Pairing of 32 active protons in the orbits above ²⁰⁸Pb: quasi-spin bounds

Above a frozen core, the model keeps four levels (h9/2, f7/2, i13/2, f5/2) at ε = 0, 0.9, 1.6, 2.8 MeV, with room for Ω = 5, 4, 7, 3 time-reversed pairs. All 32 protons are paired (seniority 0). With p_j pairs in level j, and S₊ = Σ S_j₊ creating a pair in any state,
H = 1.8 p₂ + 3.2 p₃ + 5.6 p₄ − G S₊S₋, G = 0.4 MeV.
Bound the lowest energy E in this sector.

Bounds are rounded outwards (lower ones down, upper ones up), and the terms that go into them to the safe side. Gaps come from the printed numbers, unless stated otherwise.

The levels are quasi-spins 5/2, 2, 7/2, 3/2, with S_j₊S_j₋ = p_j(Ω_j − p_j + 1). The Fermi sea p = (5, 4, 7, 0) gives E ≤ 29.6 − 0.4·(5·1 + 4·1 + 7·1) = 23.2. The total quasi-spin is ≤ 19/2, so its Casimir gives S₊S₋ ≤ 16·4 = 64 and E ≥ 29.6 − 0.4·64 = 4. The state φ that attains 64 fills each level to 16/19, and has energy (16/19)·46.4 − 25.6 ≤ 13.48.

Schur complement. The state φ draws 16 of 19 places without replacement, so its energy variance is (16·3/18)·[178.72/19 − (46.4/19)²] ≤ 9.18. Orthogonal to φ the quasi-spin is ≤ 17/2, so S₊S₋ ≤ 15·3 and H ≥ 29.6 − 0.4·45 = 11.6. With φ's energy rounded down, the lower root of (13.473 − E)(11.6 − E) = 9.18 gives E ≥ 9.36.

Hole pairs as bosons. The full levels have Σ 2ε_jΩ_j = 46.4, and S₊S₋ = S₋S₊ + 13. Since Ω_j − p_j ≥ S_j₋S_j₊/Ω_j, Cauchy–Schwarz shows that each of the 3 missing pairs takes away at most z, for any z > 5.6 with G Σ Ω_j/(z − 2ε_j) ≤ 1. At z = 10.521 that sum is 0.4·(5/10.521 + 4/8.721 + 7/7.321 + 3/4.921) < 1, so E ≥ 46.4 − 5.2 − 3·10.521 ≥ 9.63.

Two-level pieces. Write H as a sum of three pieces, each with one step of the spectrum and a share of G, so that E is at least the sum of their minima. With q pairs above level k, a piece is tridiagonal in q, for two quasi-spins that Perron–Frobenius makes maximal.
k | piece | quasi-spins | q | lowest ≥
1 | 1.8 q − 0.088 S₊S₋ | 5/2, 7 | 11 to 14 | 14.928
2 | 1.4 q − 0.108 S₊S₋ | 9/2, 5 | 7 to 10 | 4.296
3 | 2.4 q − 0.204 S₊S₋ | 8, 3/2 | 0 to 3 | −7.711
Piece 1 has diagonal (15.488, 17.728, 20.32, 23.264) and off-diagonal −0.088·(√180, √208, √126). Shifted by −14.928, its pivots are 0.560, 0.311, 0.210, 3.7 > 0.
Piece 2 has diagonal (5.804, 6.88, 8.388, 10.328) and off-diagonal −0.108·(√216, √288, √210). Shifted by −4.296, its pivots are 1.51, 0.913, 0.414, 0.11 > 0.
Piece 3 has diagonal (−3.264, −4.332, −4.584, −4.02) and off-diagonal −0.204·(√48, √120, √126). Shifted by 7.711, its pivots are 4.45, 2.93, 1.42, 0.0047 > 0.
Summing all three, E ≥ 11.51.

Barta. No off-diagonal element of H is positive, so E is at least the least local energy Hψ/ψ of any ψ > 0. With the amplitude Π x_j^p_j on each placement of the 16 pairs, Hψ/ψ = Σ 2ε_j p_j − G[16 + (Σ p_j/x_j)(Σ (Ω_j − p_j) x_j)]. For x = 1, 0.829, 0.696, 0.468, the five lowest of the 20 fillings p and the highest are
(5, 4, 7, 0): 29.6 − 0.4·(16 + 19.8826·1.404) ≥ 12.033
(5, 4, 4, 3): 36.8 − 0.4·(16 + 21.9825·2.088) ≥ 12.040
(5, 1, 7, 3): 41 − 0.4·(16 + 22.6741·2.487) ≥ 12.043
(2, 4, 7, 3): 46.4 − 0.4·(16 + 23.2929·3) ≥ 12.048
(5, 3, 5, 3): 38.2 − 0.4·(16 + 22.213·2.221) ≥ 12.065
(3, 4, 7, 2): 40.8 − 0.4·(16 + 22.1561·2.468) ≥ 12.527
So E ≥ 12.033.

The projected BCS state (S₁₊ + 0.82 S₂₊ + 0.68 S₃₊ + 0.47 S₄₊)¹⁶|0⟩/16! has a squared norm of about 0.0835, the t¹⁶ coefficient of (1 + t)⁵ (1 + 0.6724 t)⁴ (1 + 0.4624 t)⁷ (1 + 0.2209 t)³. It has ⟨p⟩ ≈ 4.59, 3.52, 5.82, 2.07 and, from unrounded values, Σ 2ε_j⟨p_j⟩ ≤ 36.56582 and ⟨S₊S₋⟩ ≥ 60.84258, so E ≤ 36.56582 − 0.4·60.84258 ≤ 12.2288. Barta's least and greatest local energies Hψ/ψ for a converged ψ > 0 (20 components, 10 ms) give 12.2279 ≤ E ≤ 12.2280, with ⟨p⟩ ≈ 4.59, 3.52, 5.83, 2.06. That upper bound is a gain of 10.972 MeV on the sea, of which this projected state misses 0.0073%.

The column G = 0.4 gives the gap from each lower bound above to 12.2280, as a share of that gain. The other two use their own gains, and retuned, unrounded bounds.
method | G = 0.1 | G = 0.4 | G = 1.6 | time
Casimir | 1468% | 75% | 14% | <1 ms
Schur | 1195% | 26% | 0.19% | <1 ms
bosons | 140% | 24% | 7.5% | 80 ms
two-level pieces | 106% | 6.5% | 0.29% | 30 ms
Barta | 108% | 1.8% | 0.058% | 20 ms